Necessary and sufficient conditions for the finite-range well r²(1 − r⁴)² to bind

In the continuum in three dimensions, H = −∇² − g v(r) (ħ = 1, mass ½), with v(r) = r²(1 − r⁴)² for r < 1 and v = 0 beyond. For angular momenta ℓ = 0, 1, 4, 5, 6, 7 and 10, bound the coupling at which the first bound state appears.

Bounds and their coefficients are rounded outwards (lower bounds down, sufficient couplings up). The table of lower bounds and the errors come from the printed numbers.

With t = ln r and λ = ℓ + ½, a sector binds exactly when some w(t), which stands for √r times the radial function, has ∫(w′² + λ²w²) dt < g∫q w² dt, where q = r²v. Hölder's inequality and the sharp Sobolev inequality on the line then require g^p I(p) ≥ C(2λ)^(2p−1), with I(p) = ∫q^p dt and C = p^p Γ(p)²/((p − 1)^(p−1) Γ(2p)) (Glaser–Martin–Grosse–Thirring). p = 1 is Bargmann's condition.

I(1) = ∫₀¹ [r³ − 2r⁷ + r¹¹] dr = 1/4 − 1/4 + 1/12 = 1/12 ≈ 0.0833333, so g ≥ 24λ
I(5/4) ≈ 0.0454036, so g ≥ 30.597λ^(6/5)
I(3/2) ≈ 0.0253968, so g ≥ 29.557λ^(4/3)
I(2) = ∫₀¹ [r⁷ − 4r¹¹ + 6r¹⁵ − 4r¹⁹ + r²³] dr = 1/8 − 1/3 + 3/8 − 1/5 + 1/24 = 1/120 ≈ 0.00833333, so g ≥ 25.298λ^(3/2)
I(3) = ∫₀¹ [r¹¹ − 6r¹⁵ + 15r¹⁹ − 20r²³ + 15r²⁷ − 6r³¹ + r³⁵] dr = 1/12 − 3/8 + 3/4 − 5/6 + 15/28 − 3/16 + 1/36 = 1/1008 ≈ 0.000992063, so g ≥ 19.361λ^(5/3)
I(4) = ∫₀¹ [r¹⁵ − 8r¹⁹ + 28r²³ − 56r²⁷ + 70r³¹ − 56r³⁵ + 28r³⁹ − 8r⁴³ + r⁴⁷] dr = 1/16 − 2/5 + 7/6 − 2 + 35/16 − 14/9 + 7/10 − 2/11 + 1/48 = 1/7920 ≈ 0.000126263, so g ≥ 16.187λ^(7/4)
I(6) = ∫₀¹ [r²³ − 12r²⁷ + 66r³¹ − 220r³⁵ + 495r³⁹ − 792r⁴³ + 924r⁴⁷ − 792r⁵¹ + 495r⁵⁵ − 220r⁵⁹ + 66r⁶³ − 12r⁶⁷ + r⁷¹] dr = 1/24 − 3/7 + 33/16 − 55/9 + 99/8 − 18 + 77/4 − 198/13 + 495/56 − 11/3 + 33/32 − 3/17 + 1/72 = 1/445536 ≈ 2.24449×10⁻⁶, so g ≥ 13.039λ^(11/6)
p → ∞ is Hardy's bound. q peaks at r ≈ 0.760, where dq/dr = 4r³ − 16r⁷ + 12r¹¹ vanishes, and q ≤ 4/27 gives g ≥ 27λ²/4.

The resulting lower bounds on g are:
ℓ | p = 1 | 5/4 | 3/2 | 2 | 3 | 4 | 6 | ∞
0 | 12.0 | 13.31 | 11.7 | 8.94 | 6.09 | 4.81 | 3.65 | 1.68
1 | 36.0 | 49.7 | 50.7 | 46.4 | 38.0 | 32.9 | 27.4 | 15.1
4 | 108 | 186 | 219 | 241.4 | 237 | 225 | 205 | 136
5 | 132 | 236 | 286 | 326 | 331.7 | 319 | 296 | 204
6 | 156 | 289 | 358 | 419 | 438.3 | 428 | 403 | 285
7 | 180 | 343 | 433 | 519 | 556.3 | 550 | 524 | 379
10 | 252 | 514 | 679 | 860 | 974 | 991.3 | 971 | 744

Martin's s-wave condition is g² ∫v dr ∫r²v dr ≥ 1. Here ∫v dr = 1/3 − 2/7 + 1/11 = 32/231 ≈ 0.138528 and ∫r²v dr = 1/5 − 2/9 + 1/13 = 32/585 ≈ 0.0547009, so g ≥ 11.4.

Any trial w gives a sufficient coupling, the left side's integral over the right's. Calogero's has a kink at r = R, and the Sobolev optimizers are smooth.
ℓ = 0: √min(r/R, R/r) with R = 0.68 gives 1/0.068457, or 14.61. √sech(ln(r/0.65)) gives (3π/8)/0.0803276, or 14.67.
ℓ = 1: min(r/R, R/r)^(3/2) with R = 0.71 gives 3/0.050060, or 60.0. √sech(3 ln(r/0.68)) gives (9π/8)/0.0676336, or 52.26.
ℓ = 4: min(r/R, R/r)^(9/2) with R = 0.73 gives 9/0.026911, or 335. sech(9 ln(r/0.71)/2) gives 12/0.0480655, or 249.7.
ℓ = 5: min(r/R, R/r)^(11/2) with R = 0.74 gives 11/0.023150, or 476. sech²(11 ln(r/0.71)/4) gives (88/5)/0.0511968, or 343.8.
ℓ = 6: min(r/R, R/r)^(13/2) with R = 0.74 gives 13/0.020279, or 642. sech²(13 ln(r/0.71)/4) gives (104/5)/0.0464752, or 447.6.
ℓ = 7: min(r/R, R/r)^(15/2) with R = 0.74 gives 15/0.018006, or 834. sech²(15 ln(r/0.72)/4) gives 24/0.0424092, or 566.0.
ℓ = 10: min(r/R, R/r)^(21/2) with R = 0.74 gives 21/0.013383, or 1570. sech³(7 ln(r/0.73)/2) gives (192/5)/0.0382540, or 1003.9.

A validated node count gives the true thresholds, and relative errors are measured from the middle of its interval. The table has them for the better upper bound and for the best finite p above. Its last columns share out the latter's loss, unless that is negligible, between the two inequalities, in the true state (uncertified).
ℓ | between | upper bound's error | p | its error | Hölder's share | Sobolev's
0 | 13.818 and 13.819 | 5.7% | 5/4 | 3.7% | 81% | 19%
1 | 51.999 and 52.000 | 0.50% | 3/2 | 2.5% | 85% | 15%
4 | 247.68 and 247.69 | 0.81% | 2 | 2.5% | 76% | 24%
5 | 339.64 and 339.65 | 1.2% | 3 | 2.3% | 71% | 29%
6 | 444.96 and 444.97 | 0.59% | 3 | 1.5% | 75% | 25%
7 | 563.64 and 563.65 | 0.42% | 3 | 1.3% | 77% | 23%
10 | 1000.05 and 1000.06 | 0.38% | 4 | 0.88% | 73% | 27%